H₆⁵⁺ as a triangle with its edges' midpoints, lowest π state: a two-sided bound from Temple's inequality, with the next level bounded by Sturmians

An electron moves around these fixed nuclei, with positions (x, y, z) in bohr:
  1: charge 1 at (1.39, 0, 0)
  2: charge 1 at (−0.69, 1.2, 0)
  3: charge 1 at (−0.69, −1.2, 0)
  4: charge 1 at (0.35, 0.6, 0)
  5: charge 1 at (−0.69, 0, 0)
  6: charge 1 at (0.35, −0.6, 0)
E is the lowest level that is odd in z. In atomic units, without the constant repulsion between the nuclei, H = −∇²/2 + V, where V is the sum over the nuclei of −(charge)/(distance from the nucleus). The lowest such state is χ = z times a positive function, as it has no nodes beyond those that its symmetry forces. Since ∇²χ = 0, ∇²(χf) = χΔf, where Δf = ∇²f + 2∇χ·∇f/χ.
A variational calculation with many Gaussians gives E ≈ −2.5232 (computed). It guides the search, but the proof does not rely on it. The task is to bound E from both sides, without a basis set. Proved bounds are rounded outwards at each step, and the window comes from the printed bounds.

Let E₁ be the next level among states that are odd in z and even in y, as the lowest one is. On these states (H − E)(H − E₁) ≥ 0, as no level lies between. For a trial state with mean ⟨H⟩ < E₁ and variance σ² = ⟨H²⟩ − ⟨H⟩², that gives
  ⟨H⟩ − σ²/(E₁ − ⟨H⟩) ≤ E ≤ ⟨H⟩ (Temple's inequality).
E₁ may be replaced by a proved lower bound that is still above ⟨H⟩, but not by a variational estimate, which is too high. So first bound E₁ from below.

Let T = (k² − ∇²)/2. By the Birman–Schwinger principle, H has as many levels below −k²/2 as −kT⁻¹V has eigenvalues above k. For one nucleus of charge Z, that operator's eigenvalues are Z/n, and its eigenfunctions are the Sturmians of shell n, which are hydrogen-like orbitals that all have the exponent k. Keep the shells n ≤ N on each nucleus, and raise its other eigenvalues to Z/(N + 1). In the inner product ⟨f|T|g⟩, that gives
  −kT⁻¹V ≤ C + F,
where the number C is the sum of Z/(N + 1) over the nuclei, and F is the sum of Z(1/n − 1/(N + 1)) times the projection on each shell that is kept. F has finite rank, so its eigenvalues are those of a small matrix of the Sturmians' overlaps. These are polynomials times exponentials, such as (1 + kR) exp(−kR) for two 1s Sturmians a distance R apart. If C plus F's second largest eigenvalue on these states is at most k, then E₁ ≥ −k²/2. Each step tries one more shell on each group of nuclei, up to N = 3, and keeps the best if it gains enough. Here are the smallest such k, rounded up, as shells are added, where N is listed for the groups of nuclei {1, 2, 3} and {4, 5, 6}:
  N | size of the matrix | C | k | F's two largest eigenvalues | −k²/2, rounded down
  2, 2 | 4 | 2.000 | 2.19 | 0.426, 0.182 | −2.40
  3, 2 | 9 | 1.750 | 2.02 | 0.622, 0.267 | −2.05 (kept)
  2, 3 | 9 | 1.750 | 2.08 | 0.664, 0.329 | −2.17
  3, 3 | 14 | 1.500 | 1.93 | 0.877, 0.422 | −1.87 (kept)
At k = 1.93, the condition was verified in interval arithmetic, which proves E₁ ≥ −1.87.

Terms that are alike share a coefficient, and are written as sums:
  Σ is over all the nuclei
  Σ_A is over nuclei 1, 2 and 3
  Σ_B is over nuclei 4, 5 and 6
  Σ_K is over the pairs (1, 4), (1, 6), (2, 4), (2, 5), (3, 5) and (3, 6), 1.2 apart
  Σ_L is over the pairs (4, 5), (4, 6) and (5, 6), 1.2 apart
  Σ_T is over the triples (1, 4, 6), (2, 4, 5) and (3, 5, 6)
Inside a sum, a, b and d are the electron's distances from the first, second and third nucleus. So |∇a| = 1 and Δa = 4/a, and c = ∇a·∇b is the cosine of the angle between the directions to the two nuclei. Also r² = x² + y² + z².

Now take ψ = χP, with P a combination of Slater-like functions, so that Hψ = χ(VP − ΔP/2). The variance is the mean square of Hψ/ψ − ⟨H⟩, the deviation of the local energy. The tables of regions show where that is large, but do not steer the search. Each round scans a fixed list of functions, with exponents and constants sized from the variational calculation, skipping any that are nearly combinations of those in use. Of the candidates that do not raise ⟨H⟩ too far, it keeps the one that gives the least σ². The others shown are sampled afterwards, favouring a low σ² or ⟨H⟩ but leaving out near-ties with the one kept. These rounds are only computed, and the last state is then treated rigorously.

Using the computed E, draw an exponent at random near 0.9√(−2E), and round it. Start with equal orbitals on all the nuclei, P = Σ(exp(−2.1a)).
Then ⟨H⟩ ≈ −2.39 and σ² ≈ 0.79. Temple's correction is about 0.79/0.52 ≈ 1.5.

Round 1. The variance comes from these regions:
  region | probability | share of σ² | mean deviation there
  within 0.5 of nucleus 1, 2 or 3 | 2% | 43% | 3.5
  within 0.5 of nucleus 4, 5 or 6 | 3% | 23% | 1.7
  in between | 89% | 33% | −0.1
  over 2 from every nucleus | 6% | 1% | −0.28
Some of the candidates have these Laplacians:
  f = exp(−2.1√(2 + r²)), Δf = (4.41r²/(2 + r²) + 2.1r²/((2 + r²)√(2 + r²)) − 10.5/√(2 + r²)) exp(−2.1√(2 + r²)).
  f = Σ_K(exp(−2.1a)/(1 + b)), Δf = Σ_K((−8.4/(a(1 + b)) + 4.41/(1 + b) − 4/(b(1 + b)²) + 4.2c/(1 + b)² + 2/(1 + b)³) exp(−2.1a)).
  f = Σ_L((a + b)² exp(−1.05a − 1.05b)), Δf = Σ_L((8(a + b)/a − 4.2(a + b)²/a + 8(a + b)/b − 4.2(a + b)²/b + 4(1 + c) − 8.4(1 + c)(a + b) + 2.205(1 + c)(a + b)²) exp(−1.05a − 1.05b)).
With the coefficients that minimize σ² for each of the 87 candidates, the results include:
  function | its coefficient | ⟨H⟩ | σ²
  exp(−2.1√(2 + r²)) | 53 | −2.5173 | 0.0250
  Σ_K(exp(−2.1a)/(1 + b)) | −0.69 | −2.4564 | 0.549
  Σ_T(exp(−0.7a − 0.7b − 0.7d)) | −21 | −2.5113 | 0.0477
  Σ_L((a + b)² exp(−1.05a − 1.05b)) | 0.33 | −2.3911 | 0.201
  Σ_L(exp(−2.1b)/(5 + a) + exp(−2.1a)/(5 + b)) | 2.6 | −2.4329 | 0.673
Keep exp(−2.1√(2 + r²)). Rounded, P = Σ(exp(−2.1a)) + 50 exp(−2.1√(2 + r²)).
Then ⟨H⟩ ≈ −2.518 and σ² ≈ 0.025. Temple's correction is about 0.025/0.65 ≈ 0.038.

Round 2. The variance comes from these regions:
  region | probability | share of σ² | mean deviation there
  within 0.5 of nucleus 1, 2 or 3 | 1% | 26% | 0.5
  within 0.5 of nucleus 4, 5 or 6 | 2% | 8% | −0.27
  in between | 87% | 63% | −0.01
  over 2 from every nucleus | 10% | 3% | 0.08
Some of the candidates have these Laplacians:
  f = Σ_L((a² − b²) exp(−3a) + (b² − a²) exp(−3b)), Δf = Σ_L((−24a + 12b²/a + 9a² − 9b² + 12bc) exp(−3a) + (12a²/b − 24b − 9a² + 12ac + 9b²) exp(−3b)).
  f = Σ_K((a² − b²) exp(−3a)), Δf = Σ_K((−24a + 12b²/a + 9a² − 9b² + 12bc) exp(−3a)).
  f = Σ_K(exp(−1.05a − 1.05b)/(a + b)), Δf = Σ_K((−4.2/(a(a + b)) − 4.2/(b(a + b)) + 2.205(1 + c)/(a + b) − 4/(a(a + b)²) − 4/(b(a + b)²) + 4.2(1 + c)/(a + b)² + 4(1 + c)/(a + b)³) exp(−1.05a − 1.05b)).
With the coefficients that minimize σ² for each of the 86 candidates, the results include:
  function | its coefficient | ⟨H⟩ | σ²
  Σ_T(exp(−0.7a − 0.7b − 0.7d)) | 23 | −2.52279 | 0.00212
  Σ_L((a² − b²) exp(−3a) + (b² − a²) exp(−3b)) | −0.071 | −2.51745 | 0.0238
  Σ_K((a² − b²) exp(−3a)) | 0.17 | −2.52086 | 0.0103
  Σ_K(exp(−1.05a − 1.05b)/(a + b)) | 1.9 | −2.51893 | 0.0185
Keep Σ_T(exp(−0.7a − 0.7b − 0.7d)). Rounded, P = Σ(exp(−2.1a)) + 150 exp(−2.1√(2 + r²)) + 23 Σ_T(exp(−0.7a − 0.7b − 0.7d)).
Then ⟨H⟩ ≈ −2.5228 and σ² ≈ 0.0021. Temple's correction is about 0.0021/0.65 ≈ 0.0032.

Round 3. The variance comes from these regions:
  region | probability | share of σ² | mean deviation there
  within 0.5 of nucleus 1, 2 or 3 | 1% | 17% | 0.20
  within 0.5 of nucleus 4, 5 or 6 | 2% | 12% | −0.08
  in between | 89% | 69% | −0.001
  over 2 from every nucleus | 8% | 2% | 0.017
Some of the candidates have these Laplacians:
  f = Σ_K(exp(−2.1a − 1.05b)), Δf = Σ_K((−8.4/a − 4.2/b + 1.1025(5 + 4c)) exp(−2.1a − 1.05b)).
  f = Σ_K((b − a) exp(−2.1b)), Δf = Σ_K((−4/a + 4/b − 8.4(b − a)/b + 4.2(c − 1) + 4.41(b − a)) exp(−2.1b)).
  f = Σ_A(exp(−3a)), Δf = Σ_A((9 − 12/a) exp(−3a)).
  f = Σ_L(exp(−1.05a − 1.05b)), Δf = Σ_L((−4.2/a − 4.2/b + 2.205(1 + c)) exp(−1.05a − 1.05b)).
With the coefficients that minimize σ² for each of the 85 candidates, the results include:
  function | its coefficient | ⟨H⟩ | σ²
  Σ_K(exp(−2.1a − 1.05b)) | −1.3 | −2.52299 | 8.81×10⁻⁴
  Σ_K((b − a) exp(−2.1b)) | −0.40 | −2.52282 | 0.00144
  Σ_A(exp(−3a)) | −0.60 | −2.52295 | 0.00108
  Σ_L(exp(−1.05a − 1.05b)) | 1.5 | −2.52276 | 0.00169
Keep Σ_K(exp(−2.1a − 1.05b)). Rounded, P = Σ(exp(−2.1a)) + 90 exp(−2.1√(2 + r²)) + 15 Σ_T(exp(−0.7a − 0.7b − 0.7d)) − 1.3 Σ_K(exp(−2.1a − 1.05b)).
Then ⟨H⟩ ≈ −2.5230 and σ² ≈ 9.0×10⁻⁴. Temple's correction is about 9.0×10⁻⁴/0.65 ≈ 0.0014.

Round 4. The variance comes from these regions:
  region | probability | share of σ² | mean deviation there
  within 0.5 of nucleus 1, 2 or 3 | 1% | 5% | −0.04
  within 0.5 of nucleus 4, 5 or 6 | 2% | 7% | −0.01
  in between | 89% | 84% | −0.001
  over 2 from every nucleus | 8% | 4% | 0.017
Some of the candidates have these Laplacians:
  f = Σ_B(a exp(−3a)), Δf = Σ_B((4/a − 18 + 9a) exp(−3a)).
  f = Σ_K(ab exp(−1.5a − 1.5b)), Δf = Σ_K((4a/b + 4b/a − 9a − 9b + 2c + 4.5ab − 3ac − 3bc + 4.5abc) exp(−1.5a − 1.5b)).
  f = Σ_L(b² exp(−2.1a) + a² exp(−2.1b)), Δf = Σ_L((10 − 8.4b²/a + 4.41b² − 8.4bc) exp(−2.1a) + (10 − 8.4a²/b + 4.41a² − 8.4ac) exp(−2.1b)).
  f = Σ_B(a² exp(−3a)), Δf = Σ_B((10 − 24a + 9a²) exp(−3a)).
  f = Σ_L(exp(−2.1a − 1.05b) + exp(−1.05a − 2.1b)), Δf = Σ_L((−8.4/a − 4.2/b + 1.1025(5 + 4c)) exp(−2.1a − 1.05b) + (−4.2/a − 8.4/b + 1.1025(5 + 4c)) exp(−1.05a − 2.1b)).
With the coefficients that minimize σ² for each of the 84 candidates, the results include:
  function | its coefficient | ⟨H⟩ | σ²
  Σ_L((a² − b²) exp(−3a) + (b² − a²) exp(−3b)) | −0.047 | −2.52301 | 8.47×10⁻⁴
  Σ_B(a exp(−3a)) | 1.1 | −2.52306 | 6.04×10⁻⁴
  Σ_K(ab exp(−1.5a − 1.5b)) | 0.40 | −2.52301 | 8.22×10⁻⁴
  Σ_L(b² exp(−2.1a) + a² exp(−2.1b)) | 0.051 | −2.52300 | 7.65×10⁻⁴
  Σ_B(a² exp(−3a)) | 1.2 | −2.52307 | 6.71×10⁻⁴
  Σ_L(exp(−2.1a − 1.05b) + exp(−1.05a − 2.1b)) | −0.20 | −2.52301 | 8.44×10⁻⁴
Keep Σ_B(a exp(−3a)). Rounded, P = Σ(exp(−2.1a)) + 75 exp(−2.1√(2 + r²)) + 12 Σ_T(exp(−0.7a − 0.7b − 0.7d)) − 1.1 Σ_K(exp(−2.1a − 1.05b)) + Σ_B(a exp(−3a)).
Then ⟨H⟩ ≈ −2.52306 and σ² ≈ 6.1×10⁻⁴. Temple's correction is about 6.1×10⁻⁴/0.65 ≈ 9.4×10⁻⁴.
One more round finds a smaller σ², but it is below the search's preset floor on σ², so that state is not kept, and the search stops.

For the last state kept, integration with interval arithmetic on boxes, with separate bounds at the nuclei and far away, gives −2.523138 ≤ ⟨H⟩ ≤ −2.522981 and σ² ≤ 6.16×10⁻⁴. Temple's correction is at most 6.16×10⁻⁴/0.652 ≤ 9.45×10⁻⁴, which proves −2.524083 ≤ E ≤ −2.522981, a window of 0.0011.